Four electrons on a sphere

Four electrons move on a continuous sphere of radius R = 3 bohr. In units of R and ħ²/mR², and with angular momenta l, H = Σ½lᵢ² + ΣV over six pairs, with V = 3/r along the chord r. E is the lowest level of symmetry ³S°.

Bounds are rounded outwards (lower ones down, upper ones up); a tiny safety margin can shift even round values. Gaps come from the printed numbers.

Shells l = 0, 1, 2, 3, … have energies 0, 1, 3, 6, … This symmetry first occurs in the configuration sp³, and has 1, 1, 2, 2, 3, 2, 2, … multiplets at kinetic energies 3, 6, 7, 10, 11, 12, 13, … So r ≤ 2 gives E ≥ 3 + 6 × 1.5 = 12.

In Legendre polynomials 1/r = ΣPₖ and r = 4/3 − (4/5)P₁ − (4/21)P₂ − … By exchange symmetry and angular momentum J, that state and the first of some other symmetries have these numbers of pairs.
pair | J | ⟨1/r⟩ = ⟨P₀⟩ + ⟨P₁⟩ + … | ⟨r⟩ | ³S° | ⁵S° | ³P° | ¹P°
sp, antisymmetric | 1 | 1 − 1/3 = 2/3 | 8/5 | 1 | 3 | 5/2 | 3/2
sp, symmetric | 1 | 1 + 1/3 = 4/3 | 16/15 | 2 | 0 | 1/2 | 3/2
p², antisymmetric | 1 | 1 + 0 − 1/5 = 4/5 | 48/35 | 3 | 3 | 3/2 | 3/2
p², symmetric | 0 | 1 + 0 + 2/5 = 7/5 | 44/35 | 0 | 0 | 2/3 | 2/3
p², symmetric | 2 | 1 + 0 + 1/25 = 26/25 | 232/175 | 0 | 0 | 5/6 | 5/6
For ³S°, first order is 3 + 3 × (0.6667 + 2.6667 + 2.4000), so E ≤ 20.201. Bazley's V ≥ Π(ΠV⁻¹Π)⁻¹Π, with Π projecting on this configuration, puts 1/⟨r⟩ for ⟨1/r⟩, giving 3 + 3 × (0.6250 + 1.8750 + 2.1875) ≈ 17.063, but the untouched levels start at 6, so only that much is proved.

Projecting V + c on all products under a kinetic cut leaves the others above cut − 6c. For example 1/(V + 1.1) ≈ 0.289 − 0.129P₁ − 0.0509P₂ − 0.0266P₃ − … Against Rayleigh–Ritz there, relative to the Coulomb shift 14.9:
cut | multiplets | c | lower | upper | gap | time
10 | 4 | 0 | 10.000 | 18.482 | 57% | 70 ms
13 | 11 | 0 | 13.000 | 18.017 | 34% | 0.15 s
18 | 23 | 0 | 17.752 | 17.944 | 1.3% | 0.45 s
25 | 52 | 1.1 | 17.804 | 17.906 | 0.68% | 5.2 s (with set-up for all rows)
At the last cut c = 0 would give 17.793. Altogether 17.804 ≤ E ≤ 17.906. In the trial state's main configurations, the projected (and trial) state has weight 0.739 (0.704) in sp³, 0.212 (0.235) in p³d, 0.023 (0.032) in p²df, 0.009 (0.011) in pd³ and 0.012 (0.011) in spd², and its pairs average P₁ ≈ −0.108 (−0.113), P₂ ≈ −0.116 (−0.119) and P₃ ≈ −0.012 (−0.018).

The same method encloses those other symmetries' lowest levels.
symmetry | first in | first order | lowest level | against E
⁵S° | sp³ | 3 + 3 × (2.0000 + 2.4000) ≈ 16.200 | [15.805, 15.819] | 1.985 to 2.101 below
³P° | sp³ | 3 + 3 × (1.6667 + 0.6667 + 1.2000 + 0.9333 + 0.8667) ≈ 19.000 | [16.93, 17.07] | 0.734 to 0.976 below
¹P° | sp³ | 3 + 3 × (1.0000 + 2.0000 + 1.2000 + 0.9333 + 0.8667) ≈ 21.000 | [18.06, 18.24] | 0.154 to 0.436 above